Bounds on ground-state correlations in the spinless t–V model on the cubic lattice of linked octahedra at n = 5/6

Spinless fermions move on an infinite three-dimensional lattice with sites A, B, C, D, E and F in each cell. Each cell's bonds, with the far end's cell offset in brackets, are of two types:
  α: A–B, A–C, A–E, A–F, B–C, B–D, B–F, C–D, C–E, D–E, D–F, E–F
  β: A–D(1,0,0), B–E(0,1,0), C–F(0,0,1)
Each site has five bonds.

  H = Σ_bonds [−t T_ij + V n_i n_j],

with T_ij = c†_i c_j + h.c. and n_i = c†_i c_i. Here t = 1 and V = 0.5. There are n = 5/6 fermions per site, or 5 per cell, and e is the ground-state energy per site. What can be proved about ⟨n(A000) n(D100)⟩ and ⟨T(A000,B000)⟩ and about other local means, in any ground state averaged over the translations and point symmetries of H? Sites are named by position, so B100 is site B of cell (1,0,0).

Bounds and proved ranges are rounded outwards (lower ends down, upper ends up), and a tiny safety margin can shift even round values. Percentages and ratios come from the printed numbers.

The state's expectation values (moments) have the given density, and obey four more kinds of constraint. Minimizing and maximizing a mean over all symmetric moments that do so is a semidefinite program, whose dual certifies the range.

Positivity: ⟨O†O⟩ ≥ 0 for every O on one bond, and for all linear combinations of the following. Operators are taken from windows: those of radius 0 to 3, counted in bonds, around the sites A000 B000 C000 hold 3, 9, 24 and 51 sites. The largest supplies c_i. That of radius 2 supplies n_i; c†_i c_j; c_i c_j; ñ_i c_j. Here a pair i, j is a bond; ñ_i = n_i − ½. Adjoints are included. Positivity is also imposed for all O on the sites A000 B000 C000 D000 E000 F000 F001. These involve 708 moments and give e ≥ 0.3908.

Energy: a ground state lies below every trial state. Uncorrelated sites, filled at random, have energy 125/144. A Hartree–Fock state with about equal densities on all sites gives e ≤ 0.4073. Separate rods holding 13/15 of the bonds, in matrix-product states of bond dimension 20, give e ≤ 0.4677. So the moments' energy is held below 0.4073.

Stationarity: ⟨[H, O]⟩ = 0 for every number-conserving O. A search among O of low degree gave ten independent equations with no new moments, raising the bound to 0.3909.

Stability: the state is a ground state of H − μN for some chemical potential μ, so ⟨O†[H − μN, O]⟩ ≥ 0. This is imposed for linear combinations of one-site operators from the window of radius 2. Since μ is unknown, they have to conserve N. For Hermitian O it is the sum rule ⟨[O, [H, O]]⟩ ≥ 0:
  O = n(A000) gives 4⟨T(A000,B000)⟩ + ⟨T(A000,D100)⟩ ≥ 0.

The table has the proved ranges as constraints are added, and then as some are weakened again.
constraints | ⟨n(A000) n(D100)⟩ | ⟨T(A000,B000)⟩ | seconds
single bonds and energy | 0.6666 to 0.8334 | 0.1296 to 0.3334 | <0.1
positivity and energy | 0.6666 to 0.6970 | 0.1377 to 0.1663 | 12
+ stationarity | 0.6666 to 0.6938 | 0.1446 to 0.1617 | 11
+ stability | 0.6666 to 0.6938 | 0.1446 to 0.1617 | 11
no energy ceiling | 0.6666 to 0.8334 | −0.0001 to 0.1655 | 10
no energy ceiling and no stability | 0.6666 to 0.8334 | −0.3205 to 0.1655 | 9
For ⟨n(A000) n(D100)⟩, stationarity narrows the range by 11%. With no ceiling it is 6.1 times as wide. For ⟨T(A000,B000)⟩, stationarity narrows the range by 40%. With no ceiling it is 9.7 times as wide, and there stability cuts 66% of the range.

With all constraints, the proved ranges are these, beside uncertified values.
mean | bonds apart | proved range | best trial state
⟨T(A000,B000)⟩ | 1 | 0.1446 to 0.1617 | 0.1555
⟨T(A000,D100)⟩ | 1 | 0.227 to 0.308 | 0.278
⟨T(A000,D000)⟩ | 2 | −0.329 to −0.246 | −0.294
⟨T(A000,F001)⟩ | 2 | −0.125 to −0.080 | −0.106
⟨n(A000) n(D100)⟩ | 1 | 0.6666 to 0.6938 | 0.6751
⟨n(A000) n(B000)⟩ | 1 | 0.672 to 0.697 | 0.688
⟨n(A000) n(D000)⟩ | 2 | 0.666 to 0.694 | 0.673
⟨n(A000) n(F001)⟩ | 2 | 0.671 to 0.714 | 0.692

The ranges prove, for instance, ⟨T(A000,D100)⟩ > ⟨T(A000,B000)⟩. The energy itself is known to 3.6% of the 0.4608 gained over the uncorrelated sites: 0.3909 ≤ e ≤ 0.4073.